Free energy of the two-species Widom–Rowlinson gas on the square lattice with second neighbours

The infinite square lattice with second neighbours has a site at each integer (x,y). Sites that differ by (1,0) or (0,1) share a bond of type 1, and those that differ by (1,−1) or (1,1) share a bond of type 2. Each site is empty (0, with n = 0) or holds a particle a or b (n = 1). cᵢⱼ is 1 for two particles of different species and otherwise 0. The Boltzmann weight has a factor (1 − cᵢⱼ) for each bond of type 1, (2/3)^cᵢⱼ for each bond of type 2 and 3^nᵢ for each site. Bound κ = lim Z^(1/N), where Z sums these weights on a rectangle of N sites with free boundaries. The free energy per site is −kT ln κ.

Bounds are rounded outwards (lower ones down, upper ones up), and the gaps between them come from the printed numbers.

Let λₙ and μₙ be the growth factors of Z per row on an open strip and on a cylinder, with rows of n sites. Building Z column by column instead uses a matrix S that is symmetric, because the weights are mirror symmetric. Rayleigh's principle for S, with half of a strip as trial vector, gives κ^(n−m) ≥ λₙ/λₘ for odd m < n, and tr Sⁿ gives κⁿ ≤ μₙ for even n (Calkin–Wilf).

Each growth factor is the top eigenvalue of a transfer matrix T. Rows equivalent under spatial symmetry or exchanging a with b form one class. Entry (i, j) sums the weights of all rows of class j that can follow one of class i. Rows that are forbidden, or that nothing can follow, are left out.

Strip of 1, on 0, a: T = [1 6; 1 3], so λ₁ = 2 + √7 ≈ 4.6458.
Strip of 2, on 00, 0a, aa: T = [1 12 18; 1 8 9; 1 6 9] has the characteristic factor x³ − 18x² + 5x + 18, so λ₂ ≈ 17.659.
Cylinder of 2, joined both ways round, on 00, 0a, aa: 3T = [3 36 54; 3 22 27; 3 18 27] has the characteristic factor x³ − 52x² − 15x + 324, so μ₂ ≈ 17.389.
Strip of 3, on 000, 00a, 0a0, 0aa, a0a, a0b, aaa: 3T = [3 36 18 108 54 54 162; 3 27 15 72 27 27 81; 3 30 9 54 39 36 81; 3 24 9 54 27 18 81; 3 18 13 54 27 0 81; 3 18 12 36 0 27 0; 3 18 9 54 27 0 81] maps (55, 33, 32, 28, 27, 12, 26) to (11271, 6711, 6546, 5808, 5522, 2475, 5394), so 6711/33 ≤ 3λ₃ ≤ 5394/26. Numerically, λ₃ ≈ 68.763.
Cylinder of 3, on 000, 00a, 0aa, aaa: 3T = [3 54 162 162; 3 39 93 81; 3 31 81 81; 3 27 81 81], so μ₃ ≈ 66.740.
Cylinder of 4, on 0000, 000a, 00aa, 0a0a, 0a0b, 0aaa, aaaa: 9T = [9 216 648 324 324 1944 1458; 9 171 432 198 189 1080 729; 9 144 360 162 108 972 729; 9 132 324 178 72 972 729; 9 126 216 72 153 216 0; 9 120 324 162 36 972 729; 9 108 324 162 0 972 729] maps (53, 30, 27, 27, 8, 26, 26) to (124245, 71163, 63981, 62793, 18873, 61713, 61065), so 62793/27 ≤ 9μ₄ ≤ 61713/26. Numerically, μ₄ ≈ 262.41.

Each eigenvalue lies between a Rayleigh quotient and the largest ratio (Tv)ᵢ/vᵢ of a positive vector (Collatz–Wielandt), and what follows uses those enclosures unrounded, or the exact values. The table takes the best m, and gives the least gap so far in ln κ over the estimated entropy, Δ ≈ 0.57 per site.
n | m | κ ≥ | κ ≤ | gap/Δ | time
2 | 1 | 3.8011 | 4.1701 | 16% | <0.01 s
3 | 1 | 3.8472 | – | 14% | <0.01 s
4 | 3 | 3.9323 | 4.0248 | 4.1% | <0.01 s
5 | 3 | 3.9453 | – | 3.5% | <0.01 s
6 | 5 | 3.9752 | 4.0086 | 1.5% | <0.01 s
7 | 5 | 3.9807 | – | 1.2% | <0.01 s
8 | 7 | 3.9932 | 4.0056 | 0.54% | 0.05 s
9 | 7 | 3.9954 | – | 0.45% | 0.06 s
10 | 9 | 4.0003 | 4.0049 | 0.20% | 1 s
11 | 9 | 4.0011 | – | 0.17% | 1 s
12 | 11 | 4.00302 | 4.00466 | 0.072% | 9 s

The trial vector may also weight the states 0, a, b along each side of the strip: (1, 0, 1) lifts √(λ₃/λ₁) from 3.8472 to 4.0019, and (1, 1, 0) lifts √(λ₅/λ₃) from 3.94532 to 4.00448.

Altogether 4.00448 ≤ κ ≤ 4.00466, so 1.387413 ≤ ln κ ≤ 1.387459. With all weights raised to the powers 1 ∓ 0.05, μ₁₂ gives κ ≤ 3.84541 and κ ≤ 4.17318. As ln κ is convex in that power, chords to κ ≥ 4.00448 bound its slope, the mean log weight per site: 0.810 ≤ ⟨ln w⟩ ≤ 0.826. So the entropy has 0.561 ≤ ln κ − ⟨ln w⟩ ≤ 0.578.